Building the Kantorovich potential of four electrons on 11 sites of a diamond lattice

A finite lattice model has four electrons, at most two per site. With coordinates in units of 1/√3, the sites are A (0,0,0), B (1,1,1), C (3,3,1), D (0,2,2), E (2,4,2), F (3,1,3), G (1,3,3), H (4,0,4), J (2,2,4), K (1,1,5), L (3,3,5). The Coulomb pair energy 36/r is rounded to w = 36, 22, 19, 16, 14, 13, 12, 11, 10 at squared distances r² = 1, 8/3, 11/3, 16/3, 19/3, 8, 9, 32/3, 43/3. A pair on one site has w = 110. The mean occupations are ρ = A 0.5, B 0.1, C 0.3, D 0.2, E 0.5, F 0.3, G 0.5, H 0.4, J 0.5, K 0.5, L 0.2. A plan is a mixture of configurations (lists of occupied sites) with these means, and V is the least mean repulsion of any plan. No quantum state with these occupations has less.

The pair energies are
    A   B   C   D   E   F   G   H   J   K   L
A 110  36  14  22  13  14  14  11  13  12  10
B     110  22  36  19  22  22  14  19  16  13
C         110  19  36  22  22  14  19  13  16
D             110  22  19  36  13  22  19  14
E                 110  19  36  13  22  14  19
F                     110  22  36  36  22  22
G                         110  14  36  22  22
H                             110  22  19  19
J                                 110  36  36
K                                     110  22
L                                         110

Given any potential u on the sites, call a configuration's repulsion minus its sum of u its net energy. If c is the lowest of the 880 net energies, averaging gives V ≥ c + Σ u_i ρ_i. Start from the Hartree potential Σ_j w_ij ρ_j, rounded: u = A 104, B 96, C 106, D 106, E 129, F 121, G 142, H 106, J 147, K 125, L 100. The lowest is AEJK, with c = 110 − 104 − 129 − 147 − 125 = −395, so V ≥ −395 + 484.8 = 89.8.

If every lowest configuration has at most k electrons in a set S, but ρ(S) > k, raising u on S by δ gains δ(ρ(S) − k), until a fuller configuration ties. Each step scans many sets for an S with a large gain. It lists the configurations that are lowest, then one that ties with them soonest and its present net energy. A site written twice counts double, and is raised by 2δ.
1. S = BCDL has ρ = 0.8 but gets none from AEJK. ACGJ has 1 there, at 118 − 104 − 106 − 142 − 147 = −381, so δ = 14. Now u = (104, 110, 120, 120, 129, 121, 142, 106, 147, 125, 114), c = −395, V ≥ 101.
2. S = BDFL has ρ = 0.8 but gets none from ACGJ, AEJK. DEHJ has 1 there, at 114 − 120 − 129 − 106 − 147 = −388, so δ = 7. Now u = (104, 117, 120, 127, 129, 128, 142, 106, 147, 125, 121), c = −395, V ≥ 106.6.
3. S = ABFHL has ρ = 1.5 but gets 1 from ACGJ, AEJK, DEHJ. AFGK has 2 there, at 106 − 104 − 128 − 142 − 125 = −393, so δ = 2. Now u = (106, 119, 120, 127, 129, 130, 142, 108, 147, 125, 123), c = −397, V ≥ 107.6.
4. S = BCFHJKL has ρ = 2.3 but gets 2 from ACGJ, AEJK, AFGK, AFGL, DEHJ. BEHJ has 3 there, at 109 − 119 − 129 − 108 − 147 = −394, so δ = 3. Now u = (106, 122, 123, 127, 129, 133, 142, 111, 150, 128, 126), c = −403, V ≥ 108.5.
5. S = ABCDHKL has ρ = 2.2 but gets 2 from ACGJ, AEJK, AFGK, AFGL, BEHJ, BEJK, CFGK, DEHJ. ACGK has 3 there, at 97 − 106 − 123 − 142 − 128 = −402, so δ = 1. Now u = (107, 123, 124, 128, 129, 133, 142, 112, 150, 129, 127), c = −405, V ≥ 108.7.
6. S = ACEFHHKL has ρ = 3.1 but gets at most 3 from ACGJ, ACGK, AEJK, AFGK, AFGL, BEHJ, BEJK, BEKL, CDHJ, CDKL, CFGK, CGKL, DEHJ. AEFK has 4 there, at 94 − 107 − 129 − 133 − 129 = −404, so δ = 1. Now u = (108, 123, 125, 128, 130, 134, 142, 114, 150, 130, 128), c = −408, V ≥ 108.8.

The lowest configurations can now be mixed into ρ, and such a plan attains the bound:
probability | configuration | repulsion | sum of u
0.2 | DEHJ | 22 + 13 + 22 + 13 + 22 + 22 = 114 | 522
0.1 | ACGK | 14 + 14 + 12 + 22 + 13 + 22 = 97 | 505
0.1 | AEHJ | 13 + 11 + 13 + 13 + 22 + 22 = 94 | 502
0.1 | AEJK | 13 + 13 + 12 + 22 + 14 + 36 = 110 | 518
0.1 | AFGK | 14 + 14 + 12 + 22 + 22 + 22 = 106 | 514
0.1 | AFGL | 14 + 14 + 10 + 22 + 22 + 22 = 104 | 512
0.1 | BEHJ | 19 + 14 + 19 + 13 + 22 + 22 = 109 | 517
0.1 | CFGK | 22 + 22 + 13 + 22 + 22 + 22 = 123 | 531
0.1 | CGKL | 22 + 13 + 16 + 22 + 22 + 22 = 117 | 525
Hence V = 0.2·114 + 0.1·97 + 0.1·94 + 0.1·110 + 0.1·106 + 0.1·104 + 0.1·109 + 0.1·123 + 0.1·117 = 108.8, which is 133.57 below the mean field, ½Σ_ij w_ij ρ_i ρ_j = 242.37. Relative to that 133.57, the gap was 14% initially, 5.8% after step 1, 0.90% after step 3 and 0.075% after step 5.

Other starting points would have given:
trial potential | u, rounded | lowest | V ≥ | gap
zero | 0, 0, 0, 0, 0, 0, 0, 0, 0, 0, 0 | AEHK | 82 | 20%
the Fermi–Amaldi potential, 3/4 of Σ_j w_ij ρ_j | 78, 72, 80, 79, 97, 91, 106, 80, 110, 94, 75 | AEHJ | 92.8 | 12%
the potential of ρ less the one unit of charge nearest the site (its own first) | 38, 55, 51, 58, 56, 63, 69, 45, 74, 52, 53 | BEHJ | 103.4 | 4.0%